H₄³⁺ as an irregular cluster: a two-sided bound from Temple's inequality, with the next level bounded by Sturmians

An electron moves around these fixed nuclei, with positions (x, y, z) in bohr:
  1: charge 1 at (−0.3, 0.9, 0.1)
  2: charge 1 at (−1.5, −0.2, −0.1)
  3: charge 1 at (1.3, 0.4, −0.1)
  4: charge 1 at (0.5, −1.1, 0.1)
E is the ground-state energy. In atomic units, without the constant repulsion between the nuclei, H = −∇²/2 + V, where V is the sum over the nuclei of −(charge)/(distance from the nucleus). Write Δ for ∇².
A variational calculation with many Gaussians gives E ≈ −2.3397 (computed). It guides the search, but the proof does not rely on it. The task is to bound E from both sides, without a basis set. Proved bounds are rounded outwards at each step, and the window comes from the printed bounds.

Let E₁ be the next level. On these states (H − E)(H − E₁) ≥ 0, as no level lies between. For a trial state with mean ⟨H⟩ < E₁ and variance σ² = ⟨H²⟩ − ⟨H⟩², that gives
  ⟨H⟩ − σ²/(E₁ − ⟨H⟩) ≤ E ≤ ⟨H⟩ (Temple's inequality).
E₁ may be replaced by a proved lower bound that is still above ⟨H⟩, but not by a variational estimate, which is too high. So first bound E₁ from below.

Let T = (k² − ∇²)/2. By the Birman–Schwinger principle, H has as many levels below −k²/2 as −kT⁻¹V has eigenvalues above k. For one nucleus of charge Z, that operator's eigenvalues are Z/n, and its eigenfunctions are the Sturmians of shell n, which are hydrogen-like orbitals that all have the exponent k. Keep the shells n ≤ N on each nucleus, and raise its other eigenvalues to Z/(N + 1). In the inner product ⟨f|T|g⟩, that gives
  −kT⁻¹V ≤ C + F,
where the number C is the sum of Z/(N + 1) over the nuclei, and F is the sum of Z(1/n − 1/(N + 1)) times the projection on each shell that is kept. F has finite rank, so its eigenvalues are those of a small matrix of the Sturmians' overlaps. These are polynomials times exponentials, such as (1 + kR) exp(−kR) for two 1s Sturmians a distance R apart. If C plus F's second largest eigenvalue on these states is at most k, then E₁ ≥ −k²/2. Here are the smallest such k, rounded up, as shells are added:
  N | size of the matrix | C | k | F's two largest eigenvalues | −k²/2, rounded down
  1 | 4 | 2.000 | 2.51 | 0.575, 0.508 | −3.16
  2 | 20 | 1.333 | 2.06 | 0.975, 0.718 | −2.13
  3 | 56 | 1.000 | 1.93 | 1.317, 0.922 | −1.87
At k = 1.93, the condition was verified in interval arithmetic, which proves E₁ ≥ −1.87.

Terms that are alike share a coefficient, and are written as sums:
  Σ is over all the nuclei
  Σ_A is over nucleus 1
  Σ_B is over nucleus 2
  Σ_C is over nucleus 3
  Σ_K is over the pair (1, 2), 1.6 apart
  Σ_L is over the pair (1, 3), 1.7 apart
  Σ_M is over the pair (3, 4), 1.7 apart
  Σ_N is over the pair (1, 4), 2.2 apart
  Σ_O is over the pair (2, 4), 2.2 apart
  Σ_T is over the triple (1, 3, 4)
  Σ_U is over the triple (1, 2, 4)
Inside a sum, a, b and d are the electron's distances from the first, second and third nucleus. So |∇a| = 1 and Δa = 2/a, and c = ∇a·∇b is the cosine of the angle between the directions to the two nuclei. Also r² = x² + y² + z².

Now take ψ = P, with P a combination of Slater-like functions, so that Hψ = VP − ΔP/2. The variance is the mean square of Hψ/ψ − ⟨H⟩, the deviation of the local energy. The tables of regions show where that is large, but do not steer the search. Each round scans a fixed list of functions, with exponents and constants sized from the variational calculation, skipping any that are nearly combinations of those in use. Of the candidates that do not raise ⟨H⟩ too far, it keeps the one that gives the least σ². The others shown are sampled afterwards, favouring a low σ² or ⟨H⟩ but leaving out near-ties with the one kept. These rounds are only computed, and the last state is then treated rigorously.

Using the computed E, draw an exponent at random near 0.9√(−2E), and round it. Start with equal orbitals on all the nuclei, P = Σ(exp(−2a)).
Then ⟨H⟩ ≈ −2.097 and σ² ≈ 2.4. Temple's correction is about 2.4/0.23 ≈ 10.

Round 1. The variance comes from these regions:
  region | probability | share of σ² | mean deviation there
  within 0.5 of nucleus 1 | 7% | 19% | 1.2
  within 0.5 of nucleus 2 | 6% | 24% | 1.7
  within 0.5 of nucleus 3 | 7% | 21% | 1.5
  within 0.5 of nucleus 4 | 6% | 22% | 1.6
  in between | 73% | 14% | −0.5
  over 2 from every nucleus | 1% | under 0.5% | −0.44
Some of the candidates have these Laplacians:
  f = exp(−2√(3 + r²)), Δf = (4r²/(3 + r²) + 2r²/((3 + r²)√(3 + r²)) − 6/√(3 + r²)) exp(−2√(3 + r²)).
  f = Σ_K(exp(−2b)/(3 + a)), Δf = Σ_K((−4/(b(3 + a)) + 4/(3 + a) − 2/(a(3 + a)²) + 4c/(3 + a)² + 2/(3 + a)³) exp(−2b)).
  f = Σ_N((a² − b²) exp(−3a)), Δf = Σ_N((−18a + 6b²/a + 9a² − 9b² + 12bc) exp(−3a)).
  f = Σ_A(exp(−6a)), Δf = Σ_A((36 − 12/a) exp(−6a)).
With the coefficients that minimize σ² for each of the 90 candidates, the results include:
  function | its coefficient | ⟨H⟩ | σ²
  exp(−2√(3 + r²)) | 46 | −2.322 | 0.0705
  Σ_U(exp(−0.67a − 0.67b − 0.67d)) | 28 | −2.252 | 0.123
  Σ_K(exp(−2b)/(3 + a)) | no gain (meaning under about 1%)
  Σ_N((a² − b²) exp(−3a)) | 0.091 | −2.109 | 2.06
  Σ_A(exp(−6a)) | −0.24 | −2.110 | 2.03
  Σ_T((a + b + d) exp(−0.67a − 0.67b − 0.67d)) | 4.7 | −2.300 | 0.0597
Keep Σ_T((a + b + d) exp(−0.67a − 0.67b − 0.67d)). Rounded, P = Σ(exp(−2a)) + 5 Σ_T((a + b + d) exp(−0.67a − 0.67b − 0.67d)).
Then ⟨H⟩ ≈ −2.30 and σ² ≈ 0.060. Temple's correction is about 0.060/0.43 ≈ 0.14.

Round 2. The variance comes from these regions:
  region | probability | share of σ² | mean deviation there
  within 0.5 of nucleus 1 | 4% | 7% | −0.33
  within 0.5 of nucleus 2 | 1% | 14% | within ±0.05
  within 0.5 of nucleus 3 | 5% | 8% | −0.23
  within 0.5 of nucleus 4 | 3% | 2% | −0.13
  in between | 84% | 65% | 0.02
  over 2 from every nucleus | 3% | 4% | 0.28
Some of the candidates have these Laplacians:
  f = Σ_N(exp(−2b)/(1 + a)), Δf = Σ_N((−4/(b(1 + a)) + 4/(1 + a) − 2/(a(1 + a)²) + 4c/(1 + a)² + 2/(1 + a)³) exp(−2b)).
  f = Σ_L((a + b)² exp(−a − b)), Δf = Σ_L((4(a + b)/a − 2(a + b)²/a + 4(a + b)/b − 2(a + b)²/b + 4(1 + c) − 8(1 + c)(a + b) + 2(1 + c)(a + b)²) exp(−a − b)).
  f = Σ_L(exp(−2a)/(1 + b)), Δf = Σ_L((−4/(a(1 + b)) + 4/(1 + b) − 2/(b(1 + b)²) + 4c/(1 + b)² + 2/(1 + b)³) exp(−2a)).
With the coefficients that minimize σ² for each of the 89 candidates, the results include:
  function | its coefficient | ⟨H⟩ | σ²
  Σ_N(exp(−2b)/(1 + a)) | no gain
  Σ_U(exp(−0.67a − 0.67b − 0.67d)) | 10 | −2.329 | 0.0270
  Σ_L((a + b)² exp(−a − b)) | −0.48 | −2.303 | 0.0493
  Σ_L(exp(−2a)/(1 + b)) | 0.64 | −2.302 | 0.0579
  Σ_U((a + b + d) exp(−0.67a − 0.67b − 0.67d)) | 2.4 | −2.320 | 0.0372
Keep Σ_U(exp(−0.67a − 0.67b − 0.67d)). Rounded, P = Σ(exp(−2a)) + 3.4 Σ_T((a + b + d) exp(−0.67a − 0.67b − 0.67d)) + 10 Σ_U(exp(−0.67a − 0.67b − 0.67d)).
Then ⟨H⟩ ≈ −2.329 and σ² ≈ 0.027. Temple's correction is about 0.027/0.46 ≈ 0.059.

Round 3. The variance comes from these regions:
  region | probability | share of σ² | mean deviation there
  within 0.5 of nucleus 1 | 4% | 9% | −0.22
  within 0.5 of nucleus 2 | 2% | 16% | 0.14
  within 0.5 of nucleus 3 | 3% | 11% | −0.25
  within 0.5 of nucleus 4 | 4% | 3% | −0.04
  in between | 85% | 57% | 0.01
  over 2 from every nucleus | 2% | 4% | 0.20
Some of the candidates have these Laplacians:
  f = Σ_B(exp(−2a)/(3 + a)), Δf = Σ_B((−4/(a(3 + a)) + 4/(3 + a) − 2/(a(3 + a)²) + 4/(3 + a)² + 2/(3 + a)³) exp(−2a)).
  f = y² exp(−2√(3 + r²))/(3 + r²), Δf = (2/(3 + r²) − 14y²/((3 + r²)√(3 + r²)) − 14y²/(3 + r²)² + 4r²y²/(3 + r²)² + 10r²y²/((3 + r²)²√(3 + r²)) + 8r²y²/(3 + r²)³) exp(−2√(3 + r²)).
  f = Σ_O((a − b) exp(−2a)), Δf = Σ_O((2/a − 2/b − 8 + 4b/a + 4a − 4b + 4c) exp(−2a)).
  f = Σ_A(a exp(−6a)), Δf = Σ_A((2/a − 24 + 36a) exp(−6a)).
  f = Σ_M(ab exp(−a − b)), Δf = Σ_M((2a/b + 2b/a − 4a − 4b + 2c + 2ab − 2ac − 2bc + 2abc) exp(−a − b)).
  f = Σ_C(exp(−6a)), Δf = Σ_C((36 − 12/a) exp(−6a)).
With the coefficients that minimize σ² for each of the 88 candidates, the results include:
  function | its coefficient | ⟨H⟩ | σ²
  Σ_B(exp(−2a)/(3 + a)) | −0.93 | −2.3293 | 0.0223
  y² exp(−2√(3 + r²))/(3 + r²) | 7.1 | −2.3290 | 0.0267
  Σ_O((a − b) exp(−2a)) | 0.12 | −2.3288 | 0.0227
  Σ_A(a exp(−6a)) | no gain
  Σ_M(ab exp(−a − b)) | −1.3 | −2.3322 | 0.0212
  Σ_L((a + b)² exp(−a − b)) | −0.38 | −2.3292 | 0.0207
  Σ_C(exp(−6a)) | no gain
Keep Σ_L((a + b)² exp(−a − b)). Rounded, P = Σ(exp(−2a)) + 4.6 Σ_T((a + b + d) exp(−0.67a − 0.67b − 0.67d)) + 10 Σ_U(exp(−0.67a − 0.67b − 0.67d)) − 0.4 Σ_L((a + b)² exp(−a − b)).
Then ⟨H⟩ ≈ −2.329 and σ² ≈ 0.021. Temple's correction is about 0.021/0.46 ≈ 0.046.

Round 4. The variance comes from these regions:
  region | probability | share of σ² | mean deviation there
  within 0.5 of nucleus 1 | 4% | 6% | −0.15
  within 0.5 of nucleus 2 | 2% | 19% | 0.12
  within 0.5 of nucleus 3 | 3% | 9% | −0.18
  within 0.5 of nucleus 4 | 4% | 2% | −0.04
  in between | 85% | 61% | 0.01
  over 2 from every nucleus | 2% | 3% | 0.05
Some of the candidates have these Laplacians:
  f = Σ_K(ab exp(−1.5a − 1.5b)), Δf = Σ_K((2a/b + 2b/a − 6a − 6b + 2c + 4.5ab − 3ac − 3bc + 4.5abc) exp(−1.5a − 1.5b)).
  f = Σ_N((a − b) exp(−2a)), Δf = Σ_N((2/a − 2/b − 8 + 4b/a + 4a − 4b + 4c) exp(−2a)).
  f = Σ_C(a exp(−2a)), Δf = Σ_C((2/a − 8 + 4a) exp(−2a)).
  f = Σ_L((a + b) exp(−a − b)), Δf = Σ_L((2/a + 2/b − 8 − 2a/b − 2b/a + 2a + 2b − 4c + 2ac + 2bc) exp(−a − b)).
  f = r² exp(−2√(3 + r²)), Δf = (6 + 4r⁴/(3 + r²) + 2r⁴/((3 + r²)√(3 + r²)) − 14r²/√(3 + r²)) exp(−2√(3 + r²)).
With the coefficients that minimize σ² for each of the 87 candidates, the results include:
  function | its coefficient | ⟨H⟩ | σ²
  Σ_K(ab exp(−1.5a − 1.5b)) | 2.5 | −2.3317 | 0.0154
  Σ_N((a − b) exp(−2a)) | −0.040 | −2.3297 | 0.0204
  Σ_O((a − b) exp(−2a)) | 0.13 | −2.3287 | 0.0167
  Σ_C(a exp(−2a)) | −0.14 | −2.3291 | 0.0205
  Σ_B(exp(−2a)/(3 + a)) | −0.92 | −2.3291 | 0.0164
  Σ_L((a + b) exp(−a − b)) | 1.8 | −2.3338 | 0.0178
  r² exp(−2√(3 + r²)) | 1.2 | −2.3284 | 0.0203
Keep Σ_K(ab exp(−1.5a − 1.5b)). Rounded, P = Σ(exp(−2a)) + 4 Σ_T((a + b + d) exp(−0.67a − 0.67b − 0.67d)) + 7 Σ_U(exp(−0.67a − 0.67b − 0.67d)) − 0.4 Σ_L((a + b)² exp(−a − b)) + 2.5 Σ_K(ab exp(−1.5a − 1.5b)).
Then ⟨H⟩ ≈ −2.332 and σ² ≈ 0.016. Temple's correction is about 0.016/0.46 ≈ 0.035.

Round 5. The variance comes from these regions:
  region | probability | share of σ² | mean deviation there
  within 0.5 of nucleus 1 | 4% | 13% | −0.19
  within 0.5 of nucleus 2 | 2% | 9% | 0.05
  within 0.5 of nucleus 3 | 4% | 10% | −0.06
  within 0.5 of nucleus 4 | 4% | 9% | 0.04
  in between | 84% | 53% | 0.01
  over 2 from every nucleus | 2% | 6% | within ±0.005
Some of the candidates have these Laplacians:
  f = Σ_A(a exp(−2a)), Δf = Σ_A((2/a − 8 + 4a) exp(−2a)).
  f = Σ_N(exp(−a − b)/(a + b)), Δf = Σ_N((−2/(a(a + b)) − 2/(b(a + b)) + 2(1 + c)/(a + b) − 2/(a(a + b)²) − 2/(b(a + b)²) + 4(1 + c)/(a + b)² + 4(1 + c)/(a + b)³) exp(−a − b)).
  f = Σ_K(exp(−2a)/(1 + b)), Δf = Σ_K((−4/(a(1 + b)) + 4/(1 + b) − 2/(b(1 + b)²) + 4c/(1 + b)² + 2/(1 + b)³) exp(−2a)).
  f = Σ_M(exp(−2a)/(3 + b)), Δf = Σ_M((−4/(a(3 + b)) + 4/(3 + b) − 2/(b(3 + b)²) + 4c/(3 + b)² + 2/(3 + b)³) exp(−2a)).
With the coefficients that minimize σ² for each of the 86 candidates, the results include:
  function | its coefficient | ⟨H⟩ | σ²
  Σ_A(a exp(−2a)) | −0.15 | −2.3312 | 0.0151
  Σ_N(exp(−a − b)/(a + b)) | 1.2 | −2.3318 | 0.0151
  Σ_K(exp(−2a)/(1 + b)) | 1.1 | −2.3347 | 0.0114
  Σ_M(exp(−2a)/(3 + b)) | no gain
Keep Σ_K(exp(−2a)/(1 + b)). Rounded, P = Σ(exp(−2a)) + 4.3 Σ_T((a + b + d) exp(−0.67a − 0.67b − 0.67d)) + 7 Σ_U(exp(−0.67a − 0.67b − 0.67d)) − 0.4 Σ_L((a + b)² exp(−a − b)) + 4 Σ_K(ab exp(−1.5a − 1.5b)) + Σ_K(exp(−2a)/(1 + b)).
Then ⟨H⟩ ≈ −2.335 and σ² ≈ 0.012. Temple's correction is about 0.012/0.47 ≈ 0.026.

Round 6. The variance comes from these regions:
  region | probability | share of σ² | mean deviation there
  within 0.5 of nucleus 1 | 5% | 5% | −0.09
  within 0.5 of nucleus 2 | 2% | 7% | −0.13
  within 0.5 of nucleus 3 | 3% | 12% | −0.13
  within 0.5 of nucleus 4 | 4% | 5% | −0.02
  in between | 84% | 65% | 0.01
  over 2 from every nucleus | 2% | 6% | 0.01
Some of the candidates have these Laplacians:
  f = Σ_M(exp(−2a)/(1 + b)), Δf = Σ_M((−4/(a(1 + b)) + 4/(1 + b) − 2/(b(1 + b)²) + 4c/(1 + b)² + 2/(1 + b)³) exp(−2a)).
  f = Σ_M(exp(−2a − b)), Δf = Σ_M((−4/a − 2/b + 5 + 4c) exp(−2a − b)).
  f = Σ_M(ab exp(−3a − 3b)), Δf = Σ_M((2a/b + 2b/a − 6a(2 + c) − 6b(2 + c) + 2c + 18ab(1 + c)) exp(−3a − 3b)).
With the coefficients that minimize σ² for each of the 85 candidates, the results include:
  function | its coefficient | ⟨H⟩ | σ²
  Σ_M(exp(−2a)/(1 + b)) | 0.33 | −2.3346 | 0.0111
  Σ_A(a exp(−6a)) | 0.18 | −2.3348 | 0.0112
  Σ_M(exp(−2a − b)) | 1.1 | −2.3347 | 0.0102
  Σ_L((a + b) exp(−a − b)) | 1.3 | −2.3370 | 0.00957
  Σ_M(ab exp(−a − b)) | −0.88 | −2.3359 | 0.00981
  Σ_M(ab exp(−3a − 3b)) | 26 | −2.3355 | 0.00837
  Σ_M(exp(−2a)/(3 + b)) | 0.38 | −2.3346 | 0.0113
Keep Σ_M(ab exp(−3a − 3b)). Rounded, P = Σ(exp(−2a)) + 3.6 Σ_T((a + b + d) exp(−0.67a − 0.67b − 0.67d)) + 6 Σ_U(exp(−0.67a − 0.67b − 0.67d)) − 0.3 Σ_L((a + b)² exp(−a − b)) + 4 Σ_K(ab exp(−1.5a − 1.5b)) + 0.9 Σ_K(exp(−2a)/(1 + b)) + 30 Σ_M(ab exp(−3a − 3b)).
Then ⟨H⟩ ≈ −2.336 and σ² ≈ 0.0085. Temple's correction is about 0.0085/0.47 ≈ 0.018.

Round 7. The variance comes from these regions:
  region | probability | share of σ² | mean deviation there
  within 0.5 of nucleus 1 | 5% | 7% | −0.07
  within 0.5 of nucleus 2 | 2% | 8% | −0.06
  within 0.5 of nucleus 3 | 3% | 14% | −0.08
  within 0.5 of nucleus 4 | 4% | 4% | 0.03
  in between | 84% | 61% | 0.01
  over 2 from every nucleus | 2% | 6% | 0.02
Some of the candidates have these Laplacians:
  f = exp(−3√(3 + r²)), Δf = (9r²/(3 + r²) + 3r²/((3 + r²)√(3 + r²)) − 9/√(3 + r²)) exp(−3√(3 + r²)).
  f = Σ_K((a − b)² exp(−a − b)), Δf = Σ_K((4(a − b)/a − 2(a − b)²/a − 4(a − b)/b − 2(a − b)²/b + 4(1 − c) + 2(1 + c)(a − b)²) exp(−a − b)).
With the coefficients that minimize σ² for each of the 84 candidates, the results include:
  function | its coefficient | ⟨H⟩ | σ²
  Σ_L((a + b) exp(−a − b)) | 1.3 | −2.3381 | 0.00637
  exp(−3√(3 + r²)) | 12 | −2.3359 | 0.00825
  Σ_C(a exp(−2a)) | no gain
  Σ_M(ab exp(−a − b)) | −0.66 | −2.3367 | 0.00728
  Σ_K((a − b)² exp(−a − b)) | 0.11 | −2.3358 | 0.00829
Keep Σ_L((a + b) exp(−a − b)). Rounded, P = Σ(exp(−2a)) + 3 Σ_T((a + b + d) exp(−0.67a − 0.67b − 0.67d)) + 7 Σ_U(exp(−0.67a − 0.67b − 0.67d)) − 0.44 Σ_L((a + b)² exp(−a − b)) + 4 Σ_K(ab exp(−1.5a − 1.5b)) + 0.9 Σ_K(exp(−2a)/(1 + b)) + 28 Σ_M(ab exp(−3a − 3b)) + 1.3 Σ_L((a + b) exp(−a − b)).
Then ⟨H⟩ ≈ −2.338 and σ² ≈ 0.0065. Temple's correction is about 0.0065/0.47 ≈ 0.014.
One more round still finds a gain, but only seven rounds were planned, so stop here.

For the last state kept, integration with interval arithmetic on boxes, with separate bounds at the nuclei and far away, gives −2.3391 ≤ ⟨H⟩ ≤ −2.3372 and σ² ≤ 0.00666. Temple's correction is at most 0.00666/0.467 ≤ 0.0143, which proves −2.3534 ≤ E ≤ −2.3372, a window of 0.016.